Sums of squares for a spin-½ chain with XZ, ZX, YY and X terms

Each site n ∈ ℤ has a spin ½, with Pauli matrices Xₙ, Yₙ, Zₙ, and

H = Σₙ [−XₙZₙ₊₁ − ZₙXₙ₊₁ − 1.5 YₙYₙ₊₁ + Xₙ].

Bound the ground-state energy per site, e, by writing H as a constant plus squares.

Bounds are rounded outwards (lower ones down, upper ones up), but values after ≈ are rounded to the nearest. Gaps come from the printed numbers.

Term by term, e ≥ −4.5. Anticommuting terms do better, with a term shared among its translates where that helps: (−X₁Z₂ − 1.5Y₂Y₃ + X₂)² = 4.25 and (−0.5Z₁X₂ − 0.5Z₂X₃)² = 0.5, so e ≥ −√4.25 − √0.5 ≥ −2.769.

A square A†A has a nonnegative mean, and a Pauli string's lies in [−1, 1]. Write ≃ for equality once summed over translates.
A = 11 + iY₁ + 4X₂ − iY₂ + Z₂ − 4X₁Z₂ − 4Z₁X₂ − 7Y₂Y₃ has A†A = 221 − 8X₁ − 32Z₁ + 86X₂ + 30Z₂ − 88X₁Z₂ + 30Y₁Y₂ − 88Z₁X₂ − 154Y₂Y₃ ≃ 221 + 78X₁ − 2Z₁ − 88X₁Z₂ − 124Y₁Y₂ − 88Z₁X₂.
The summand of H is then ≃ (1/88) A†A − 221/88 + (5/44) X₁ + (1/44) Z₁ − (1/11) Y₁Y₂, so e ≥ −221/88 − 5/44 − 1/44 − 1/11 = −241/88 ≈ −2.7386.

A better choice:
B = 9 + 4X₂ − 5Y₁Y₂ − 6Z₂X₃ has B†B = 158 + 72X₂ − 90Y₁Y₂ − 108Z₂X₃ ≃ 158 + 72X₁ − 90Y₁Y₂ − 108Z₁X₂.
C = 8 − 3Y₁Y₂ − 3X₂Z₃ − 4Z₂X₃ − 3Y₃Y₄ has C†C = 107 − 48Y₁Y₂ − 48X₂Z₃ + 24Y₂Y₃ − 64Z₂X₃ − 48Y₃Y₄ + 18Y₁Y₂Y₃Y₄ ≃ 107 − 48X₁Z₂ − 72Y₁Y₂ − 64Z₁X₂ + 18Y₁Y₂Y₃Y₄.
D = 4 + 7iX₁Y₂ − 9Y₂Y₃ + 12iZ₂Y₃ + 2Y₄Y₅ − 12iX₁Y₃ has D†D = 438 + 216X₂ − 288X₁Z₂ − 240Y₂Y₃ + 16Y₄Y₅ − 36Y₂Y₃Y₄Y₅ ≃ 438 + 216X₁ − 288X₁Z₂ − 224Y₁Y₂ − 36Y₁Y₂Y₃Y₄.
The summand of H is then ≃ 0.00624 B†B + 0.0051 C†C + 0.00255 D†D − 2.64852 − 0.00008 X₁ − 0.0208 X₁Z₂ + 0.00032 Z₁X₂, so e ≥ −2.64852 − 0.00008 − 0.0208 − 0.00032 = −2.66972.

Matrix-product states of bond dimension χ give e ≤ −2.466 (χ = 2), −2.4788 (χ = 4) and −2.4790 (χ = 8 to 32). From its unrounded means, the best has ⟨B†B⟩ = 9.7, ⟨C†C⟩ = 10.4 and ⟨D†D⟩ = 26.6. With their weights these contribute 0.061 + 0.053 + 0.068 = 0.182 to its excess of about 0.191 over −2.66972, and the leftover strings the rest. The best product state found has −1.8000, which puts the correlation energy at about 0.6790. Gaps to −2.4790 below are fractions of that.

A semidefinite program finds the best squares built from all strings, of limited length, in a window of sites, with leftover terms of H bounded by their size:

most factors | most sites spanned | window | strings | e ≥ | gap | time
1 | 1 | 4 | 13 | −3.50001 | 150% | 0.02 s
1 | 1 | 12 | 37 | −3.50001 | 150% | 0.04 s
2 | 2 | 4 | 40 | −2.575 | 14% | 0.04 s
2 | 2 | 10 | 112 | −2.4882 | 1.4% | 0.5 s
2 | 3 | 6 | 100 | −2.499 | 2.9% | 0.3 s
3 | 3 | 4 | 112 | −2.575 | 14% | 0.2 s
3 | 3 | 6 | 208 | −2.496 | 2.5% | 3 s
2 | 3 | 10 | 184 | −2.4829 | 0.57% | 3 s

So −2.4829 ≤ e ≤ −2.4790. The lower bound comes from the row (2, 3, 10), by a separate certificate that is not printed. The row (2, 2, 10) falls from −2.4882 to −2.520 when the squares may not use Yₙ anywhere, −2.519 without Zₙ, −2.504 without Xₙ, −2.497 without YₙZₙ₊₁, −2.497 without ZₙYₙ₊₁, −2.494 without YₙXₙ₊₁, −2.494 without XₙYₙ₊₁ and −2.490 without the identity. Other strings, which it uses no more than these, were not tested.

uncertified mean | best row's optimum | trial state
XₙZₙ₊₁ | 0.583 | 0.584
ZₙXₙ₊₁ | 0.583 | 0.584
YₙYₙ₊₁ | 0.523 | 0.513
Xₙ | −0.532 | −0.543
YₙYₙ₊₁Yₙ₊₂Yₙ₊₃ | 0.340 | 0.313